Rabi model: which of two sectors lies lower

A doublet (σz = ±1, σ₊ = σ₋† = |↑⟩⟨↓|) couples to an untruncated oscillator a. In units of a's quantum,
H = a†a + 0.25σz + 0.4(a + a†)(σ₊ + σ₋).
E₁ is the lowest energy among the states that H connects to |0,↓⟩ (no quanta), and E₂ the same for |0,↑⟩. Enclose E₂ − E₁.

Bounds, which may include a small safety margin, are rounded outwards (lower ones down, upper ones up), and pivots are rounded down. Gaps come from the printed numbers.

First sector. aσ₊ annihilates |0,↓⟩, and a†σ₊ and a†σ₋ alternately generate |0,↓⟩, |1,↑⟩, |2,↓⟩, |3,↑⟩, |4,↓⟩, …. In this chain d(n) = ⟨n|H|n⟩ and β(n) = ⟨n−1|H|n⟩², counting sites from 0.
|2j,↓⟩: d(2j) = 2j − 0.25, β(2j) = 0.16(2j).
|2j+1,↑⟩: d(2j+1) = (2j+1) + 0.25 = 2j + 1.25, β(2j+1) = 0.16(2j+1).
Thus d = −0.25, 1.25, 1.75, 3.25, 3.75, 5.25, 5.75, 7.25, … and β = 0, 0.16, 0.32, 0.48, 0.64, 0.8, 0.96, 1.12, ….

Second sector. aσ₋ annihilates |0,↑⟩, and a†σ₋ and a†σ₊ alternately generate |0,↑⟩, |1,↓⟩, |2,↑⟩, |3,↓⟩, |4,↑⟩, ….
|2j,↑⟩: d(2j) = 2j + 0.25, β(2j) = 0.16(2j).
|2j+1,↓⟩: d(2j+1) = (2j+1) − 0.25 = 2j + 0.75, β(2j+1) = 0.16(2j+1).
Thus d = 0.25, 0.75, 2.25, 2.75, 4.25, 4.75, 6.25, 6.75, … and β = 0, 0.16, 0.32, 0.48, 0.64, 0.8, 0.96, 1.12, ….

In the first sector, ψ = (50, −14, 4, −1) has Σψ² = 2713 and Σdψ² = −625 + 245 + 28 + 3.25 = −348.75, and the links subtract 2(700√0.16 + 56√0.32 + 4√0.48) ≥ 628.8, so ⟨H⟩ ≤ (−348.75 − 628.8)/2713 ≤ −0.36. For any weight q > 0, a link can lower the energy by at most qψ(n)² + (β/q)ψ(n−1)², by a completed square. So H ≥ diag R, with R(n) = d(n) − q(n) − β(n+1)/q(n+1) and q(0) = 0. In the second sector, q(2j) = 0.8(2j) and q(2j+1) = 0.8(2j+1) give
R(2j) = 2j + 0.25 − 0.8(2j) − 0.2 = 0.4j + 0.05,
R(2j+1) = 2j + 0.75 − 0.8(2j+1) − 0.2 = 0.4j − 0.25.
Beyond site 3, R(n) ≥ R(5) = 0.55 ≥ x = −0.014, so there the pivots of H − x, eliminated inwards by p(n) = d(n) − x − β(n+1)/p(n+1), are at least q(n). From q(4) = 3.2, rounding down:
p(3): 2.764 − 0.64/3.2 → 2.564
p(2): 2.264 − 0.48/2.564 → 2.076
p(1): 0.764 − 0.32/2.076 → 0.609
p(0): 0.264 − 0.16/0.609 → 0.001
All are positive, so E₂ ≥ −0.014 > −0.36 ≥ E₁.

Conversely, for E₂, ψ = (20, −13, 4, −1) has Σψ² = 586 and Σdψ² = 100 + 126.75 + 36 + 2.75 = 265.5, and the links subtract 2(260√0.16 + 52√0.32 + 4√0.48) ≥ 272.37, so ⟨H⟩ ≤ (265.5 − 272.37)/586 ≤ −0.011. For E₁, q(2j) = 0.8(2j) and q(2j+1) = 0.8(2j+1) give
R(2j) = 2j − 0.25 − 0.8(2j) − 0.2 = 0.4j − 0.45,
R(2j+1) = 2j + 1.25 − 0.8(2j+1) − 0.2 = 0.4j + 0.25.
Beyond site 3, R(n) ≥ R(4) = 0.35 ≥ x = −0.362, and from q(4) = 3.2:
p(3): 3.612 − 0.64/3.2 → 3.412
p(2): 2.112 − 0.48/3.412 → 1.971
p(1): 1.612 − 0.32/1.971 → 1.449
p(0): 0.112 − 0.16/1.449 → 0.001
Hence 0.346 ≤ E₂ − E₁ ≤ −0.011 + 0.362 = 0.351.

With more digits, and the two gaps' sum relative to the splitting of about 0.348:
last site kept | E₁ | E₂ | both gaps/splitting | decided | time
1 | [−0.364, −0.349] | [−0.028, 0.029] | 0.21 | yes | 6 ms
2 | [−0.3609, −0.3597] | [−0.0132, −0.0091] | 0.015 | yes | 5 ms
3 | [−0.360495, −0.360449] | [−0.01287, −0.01256] | 0.0010 | yes | 6 ms
4 | [−0.3604858, −0.3604839] | [−0.012795, −0.012783] | 4.0e-5 | yes | 7 ms
So 0.347688 ≤ E₂ − E₁ ≤ 0.347703 from the last row, against 0.5 without the coupling. The last row's upper states have ⟨a†a⟩ ≈ 0.0828 and ⟨σz⟩ ≈ −0.859, against ⟨a†a⟩ ≈ 0.343 and ⟨σz⟩ ≈ 0.408 (uncertified).

With the couplings scaled by λ:
λ | E₂ − E₁
0.25 | [0.487, 0.488]
0.5 | [0.452, 0.453]
0.75 | [0.403, 0.404]
1 | [0.347, 0.348]
1.25 | [0.290, 0.291]
1.5 | [0.234, 0.235]
2 | [0.136, 0.137]